A quantum dot of 19 unit cubes in three layers

Layer 1:
· · A · ·
· B C · ·
D E F · ·

Layer 2:
· G H I ·
J K L M ·
N O P Q R

Layer 3:
· · · · ·
· · · · ·
· S · · ·

Layers are stacked along z, with x to the right and y up the page. Bound the lowest eigenvalue λ of the continuum −∇² in the union of A to S, with ψ = 0 on its surface. Then bound the probabilities of some well-occupied cubes.

Bounds, including those on probabilities, are rounded outwards (lower ones down, upper ones up). Gaps and the probabilities' ranges come from the printed bounds.

Enlarging the dot lowers λ, so the enclosing 5×3×3 box gives λ ≥ π²(1/25 + 1/9 + 1/9) ≥ 2.588. The ball of the same volume 19, with a radius just under 1.6554, lies lower too (Faber–Krahn), so λ ≥ π²/1.6554² ≥ 3.601. Along a wall-to-wall chord of length ℓ, the kinetic energy is at least π²/ℓ² per unit probability. Summed over the axis-parallel chords through a point, 1/ℓ² is 1/25 + 1/9 + 1/9 = 59/225 in O; 1/25 + 1/9 + 1/4 = 361/900 in P; 1/16 + 1/9 + 1/4 = 61/144 in K and L; 1/9 + 1/9 + 1/4 = 17/36 in E, F and H; 1/25 + 1/4 + 1/4 = 27/50 in N; 1/9 + 1/4 + 1/4 = 11/18 in C; and no less in A, B, D, G, I, J, M, Q, R and S. So λ ≥ 59π²/225 ≥ 2.588.

A plane section, which costs at least its own lowest level (certified separately), can replace two of the chords. Each cube then pays for its section and for the chord normal to it.

normal | sections and their lower bounds | a cheapest cube | λ ≥
x | ACFHLP 3.56; BEGKOS 4.47; DJN 9.58; IMQ 10.96; R 19.73 | P: 3.56 + π²/25 | 3.95
y | DEFNOPQRS 3.20; BCJKLM 4.48; AGHI 8.10 | F: 3.20 + π²/9 | 4.29
z | GHIJKLMNOPQR 1.93; ABCDEF 4.48; S 19.73 | O: 1.93 + π²/9 | 3.02

The inscribed 2×2×2 box BCEFKLOP gives λ ≤ 3π²/4 ≤ 7.403. A better trial state mixes the normalized ground states of four boxes, each extended by zero: u₁ on BCEFKLOP (2×2×2, level 7.403), u₂ on GHIKLMOPQ (3×3×1, level 12.07), u₃ on ACFHLP (1×3×2, level 13.44) and u₄ on DEFNOP (3×1×2, level 13.44). Where they overlap, (∫uᵢuⱼ, ∫∇uᵢ·∇uⱼ) is (0.394, 1.84) for u₁u₂; (0.486, 2.94) for u₁u₃ and u₁u₄; (0.429, 2.01) for u₂u₃; (0.130, 0.481) for u₂u₄; (0.128, 0.598) for u₃u₄. These are rounded to the safe side, and ψ = 10u₁ + 2u₂ + u₃ + u₄ has ∫ψ² ≥ 143.692 and ∫|∇ψ|² ≤ 1017.82, so λ ≤ 7.084.

Hersch's method gives each shared face its own number p, and adds p∫ψ² over that face to the energy on one side and −p∫ψ² on the other, which changes nothing in total. Each cube then separates into intervals with these Robin coefficients at their ends (∞ at walls), and λ is at least the lowest cube's level. The table gives each interval's two coefficients and its ground state, with rounded constants and coordinates measured within the cube, and adds up the exact levels, each rounded down.

cube | x ends: ground state | y | z | level ≥
A | (∞, ∞): sin(πx) | (−1.9, ∞): sinh(1.80(1−y)) | (∞, −1.2): sinh(0.790z) | 9.86 − 3.24 − 0.63 = 5.99
B | (∞, −0.2): sin(1.43x) | (0.1, ∞): sin(1.63(1−y)) | (∞, −0.6): sin(1.05z) | 2.05 + 2.66 + 1.10 = 5.81
C | (0.2, ∞): sin(1.69(1−x)) | (0.3, 1.9): sin(1.23(1−y) + 0.58) | (∞, −0.5): sin(1.17z) | 2.85 + 1.52 + 1.35 = 5.72
D | (∞, −2.1): sinh(2.03x) | (∞, ∞): sin(πy) | (∞, −1): z | −4.12 + 9.86 = 5.74
E | (2.1, 0): cos(1.09(1−x)) | (∞, −0.1): sin(1.50y) | (∞, −0.1): sin(1.50z) | 1.19 + 2.26 + 2.26 = 5.71
F | (0, ∞): cos(πx/2) | (∞, −0.3): sin(1.35y) | (∞, −0.4): sin(1.26z) | 2.46 + 1.82 + 1.59 = 5.87
G | (∞, −0.8): sin(0.759x) | (−2.2, ∞): sinh(2.14(1−y)) | (∞, ∞): sin(πz) | 0.57 − 4.58 + 9.86 = 5.85
H | (0.8, 2.1): cos(1.46x − 0.50) | (−1.2, ∞): sinh(0.790(1−y)) | (1.2, ∞): sin(2.09(1−z)) | 2.13 − 0.63 + 4.37 = 5.87
I | (−2.1, ∞): sinh(2.03(1−x)) | (−0.9, ∞): sin(0.542(1−y)) | (∞, ∞): sin(πz) | −4.12 + 0.29 + 9.86 = 6.03
J | (∞, −2.3): sinh(2.25x) | (−0.6, ∞): sin(1.05(1−y)) | (∞, ∞): sin(πz) | −5.06 + 1.10 + 9.86 = 5.90
K | (2.3, 0): cos(1.12(1−x)) | (−0.1, 2.2): sin(1.03(1−y) + 0.44) | (0.6, ∞): sin(1.88(1−z)) | 1.25 + 1.07 + 3.53 = 5.85
L | (0, 2.3): cos(1.12x) | (0.3, 1.2): cos(1.10y − 0.27) | (0.5, ∞): sin(1.84(1−z)) | 1.25 + 1.20 + 3.37 = 5.82
M | (−2.3, ∞): sinh(2.25(1−x)) | (0.4, 0.9): cos(1.06y − 0.36) | (∞, ∞): sin(πz) | −5.06 + 1.12 + 9.86 = 5.92
N | (∞, −1.5): sinh(1.29x) | (∞, 0.6): sin(1.88y) | (1, ∞): sin(2.03(1−z)) | −1.66 + 3.53 + 4.11 = 5.98
O | (1.5, 0.3): cos(1.16x − 0.91) | (∞, 0.1): sin(1.63y) | (0.1, 3.7): sin(1.31(1−z) + 0.34) | 1.35 + 2.66 + 1.70 = 5.71
P | (−0.3, 2.4): sin(0.891(1−x) + 0.36) | (∞, −0.3): sin(1.35y) | (0.4, ∞): sin(1.79(1−z)) | 0.79 + 1.82 + 3.20 = 5.81
Q | (−2.4, 3.7): sinh(2.39(1−x) + 0.77) | (∞, −0.4): sin(1.26y) | (∞, ∞): sin(πz) | −5.72 + 1.59 + 9.86 = 5.73
R | (−3.7, ∞): sinh(3.70(1−x)) | (∞, ∞): sin(πy) | (∞, ∞): sin(πz) | −13.66 + 9.86 + 9.86 = 6.06
S | (∞, ∞): sin(πx) | (∞, ∞): sin(πy) | (−3.7, ∞): sinh(3.70(1−z)) | 9.86 + 9.86 − 13.66 = 6.06

Hence λ ≥ 5.71, set by E and O, which beats the planes' 4.29. Subdividing tightens this. Each row below uses the optimal p on its grid for the lower bound, and Rayleigh–Ritz with piecewise triquadratic functions for the upper one. Graded parts grow as 1:3:5 from both ends.

parts per side | numbers p | functions | lower | upper | gap/upper | time
1 | 29 | 61 | 5.81 | 6.43 | 9.6% | 10 ms
2 equal | 344 | 811 | 5.96 | 6.31 | 5.5% | 70 ms
4 equal | 3200 | 8023 | 6.10 | 6.27 | 2.7% | 0.9 s
4 graded | 3200 | 8023 | 6.14 | 6.26 | 1.9% | 0.9 s
6 graded | 11304 | 28931 | 6.193 | 6.251 | 0.93% | 9.1 s

Add a potential ±v where the ground state has probability P. As a trial state it gives λ(±v) ≤ λ ± vP, so with λ ≤ 6.251, Hersch's lower bounds on λ(+v) and λ(−v) confine P.

place | v | λ(+v) ≥ | λ(−v) ≥ | proved range of P | best trial state
L | 2 | 6.434 | 5.750 | 9.1% to 25.1% | 16.8%
K | 2 | 6.420 | 5.786 | 8.4% to 23.3% | 15.4%
O | 2 | 6.372 | 5.830 | 6.0% to 21.1% | 13.3%